Concavity in a coupling for a lattice exciton on a graph of eight sites and ten bonds

The bonds ⟨ij⟩ are 1–2, 2–3, 2–4, 2–5, 3–4, 3–5, 3–6, 4–5, 4–7, 5–8. An electron hops with amplitude −t and a hole with −t′. They have energy U on the same site and V on bonded sites. Bound the lowest eigenvalue E(U) over the whole range given, and at its midpoint the ground-state mean O of dH/dU, which is the projector on sharing a site.
  (a) t = 3; t′ = 3; V = 0; −6 ≤ U ≤ −2
  (b) t = 1; t′ = 1; V = −2; −4 ≤ U ≤ 0
  (c) t = 1; t′ = 4; V = 0; −9 ≤ U ≤ −7

Bounds are rounded outwards (lower ones down, upper ones up). Percentages come from the rounded numbers as printed.

(a) Let ψ depend on the particles' sites, in the order named. No off-diagonal element is positive, so by Perron–Frobenius some ground state is nonnegative and has every symmetry. Up to the site permutations (1 6 7 8)(2 3 4 5) and (1 6)(2 3), the amplitudes (with their weights) are ψ₁ on [1,1] (4), ψ₂ on [1,2] (4), ψ₃ on [1,3] (12), ψ₄ on [1,6] (12), ψ₅ on [2,1] (4), ψ₆ on [2,2] (4), ψ₇ on [2,3] (12), ψ₈ on [2,6] (12). The weight w counts the configurations that share an amplitude. H is symmetric for the squared norm Σ wψ², and ⟨H⟩ = Σ wψ(Hψ)/Σ wψ². On the amplitudes, H acts as
  (Hψ)₁ = Uψ₁ − 3ψ₂ − 3ψ₅
  (Hψ)₂ = −3ψ₁ − 9ψ₃ − 3ψ₆
  (Hψ)₃ = −3ψ₂ − 6ψ₃ − 3ψ₄ − 3ψ₇
  (Hψ)₄ = −3ψ₃ − 3ψ₈
  (Hψ)₅ = −3ψ₁ − 3ψ₆ − 9ψ₈
  (Hψ)₆ = −3ψ₂ − 3ψ₅ + Uψ₆ − 18ψ₇
  (Hψ)₇ = −3ψ₃ − 6ψ₆ − 12ψ₇ − 3ψ₈
  (Hψ)₈ = −3ψ₄ − 3ψ₅ − 3ψ₇ − 6ψ₈

For any positive ψ, the lowest level is a weighted average of the entry-by-entry ratios Hψ/ψ, as the overlap of ψ with that nonnegative ground state shows. So the least ratio is a lower bound (Barta). Barta's bound at the two ends:
  at U = −6, ψ = (4, 10, 9, 3, 10, 40, 31, 9) gives Hψ = (−84, −213, −186, −54, −213, −858, −666, −186) and E ≥ −666/31 ≥ −21.49
  at U = −2, ψ = (5, 14, 13, 4, 14, 48, 44, 13) gives Hψ = (−94, −276, −264, −78, −276, −972, −894, −264) and E ≥ −447/22 ≥ −20.32
A minimum of linear functions is concave, so in between E lies above the chord through these bounds: E ≥ −19.735 + 0.2925U.

The trial state (1, 3, 3, 1, 3, 12, 10, 3) gives
  E ≤ [−72 − 792 − 2160 − 216 − 792 − 9504 − 25200 − 2160 + (4 + 576)U]/(4 + 36 + 108 + 12 + 36 + 576 + 1200 + 108) = (−40896 + 580U)/2080,
so −20.905 ≤ E(−4) ≤ −20.77. The midpoint's ground state is a trial state at both ends, so E(midpoint ± s) ≤ E(midpoint) ± sO. Thus (−20.32 + 20.77)/2 ≤ O ≤ (−20.77 + 21.49)/2, or 0.225 ≤ O ≤ 0.360. Numerically (uncertified) E(−4) ≈ −20.787 and O ≈ 0.277, so the range is 49% of |O|.

(b) Now
  (Hψ)₁ = Uψ₁ − ψ₂ − ψ₅
  (Hψ)₂ = −ψ₁ − 2ψ₂ − 3ψ₃ − ψ₆
  (Hψ)₃ = −ψ₂ − 2ψ₃ − ψ₄ − ψ₇
  (Hψ)₄ = −ψ₃ − ψ₈
  (Hψ)₅ = −ψ₁ − 2ψ₅ − ψ₆ − 3ψ₈
  (Hψ)₆ = −ψ₂ − ψ₅ + Uψ₆ − 6ψ₇
  (Hψ)₇ = −ψ₃ − 2ψ₆ − 6ψ₇ − ψ₈
  (Hψ)₈ = −ψ₄ − ψ₅ − ψ₇ − 2ψ₈

Barta's bound at the two ends:
  at U = −4, ψ = (5, 12, 8, 2, 12, 55, 42, 8) gives Hψ = (−44, −108, −72, −16, −108, −496, −378, −72) and E ≥ −496/55 ≥ −9.02
  at U = 0, ψ = (4, 15, 13, 4, 15, 48, 59, 13) gives Hψ = (−30, −121, −104, −26, −121, −384, −476, −104) and E ≥ −476/59 ≥ −8.07
The chord gives E ≥ −8.07 + 0.2375U.

The trial state (1, 4, 3, 1, 4, 15, 15, 3) gives
  E ≤ [−32 − 528 − 936 − 72 − 528 − 5880 − 22680 − 936 + (4 + 900)U]/(4 + 64 + 108 + 12 + 64 + 900 + 2700 + 108) = (−31592 + 904U)/3960,
so −8.545 ≤ E(−2) ≤ −8.43. The ends then give (−8.07 + 8.43)/2 ≤ O ≤ (−8.43 + 9.02)/2, or 0.180 ≤ O ≤ 0.295. Numerically E(−2) ≈ −8.437 and O ≈ 0.234, so the range is 49% of |O|.

(c) Now
  (Hψ)₁ = Uψ₁ − 4ψ₂ − ψ₅
  (Hψ)₂ = −4ψ₁ − 12ψ₃ − ψ₆
  (Hψ)₃ = −4ψ₂ − 8ψ₃ − 4ψ₄ − ψ₇
  (Hψ)₄ = −4ψ₃ − ψ₈
  (Hψ)₅ = −ψ₁ − 4ψ₆ − 3ψ₈
  (Hψ)₆ = −ψ₂ − 4ψ₅ + Uψ₆ − 15ψ₇
  (Hψ)₇ = −ψ₃ − 5ψ₆ − 10ψ₇ − 4ψ₈
  (Hψ)₈ = −ψ₄ − ψ₅ − 4ψ₇ − 2ψ₈

Barta's bound at the two ends:
  at U = −9, ψ = (5, 9, 7, 2, 14, 57, 35, 9) gives Hψ = (−95, −161, −135, −37, −260, −1103, −678, −174) and E ≥ −678/35 ≥ −19.38
  at U = −7, ψ = (4, 8, 7, 2, 13, 48, 33, 9) gives Hψ = (−73, −148, −129, −37, −223, −891, −613, −165) and E ≥ −613/33 ≥ −18.58
The chord gives E ≥ −15.78 + 0.4U.

The trial state (1, 2, 2, 1, 4, 15, 10, 3) gives
  E ≤ [−48 − 344 − 912 − 132 − 1120 − 10080 − 22680 − 1836 + (4 + 900)U]/(4 + 16 + 48 + 12 + 64 + 900 + 1200 + 108) = (−37152 + 904U)/2352,
so −18.980 ≤ E(−8) ≤ −18.87. The ends then give (−18.58 + 18.87) ≤ O ≤ (−18.87 + 19.38), or 0.290 ≤ O ≤ 0.510. Numerically E(−8) ≈ −18.908 and O ≈ 0.402, so the range is 55% of |O|.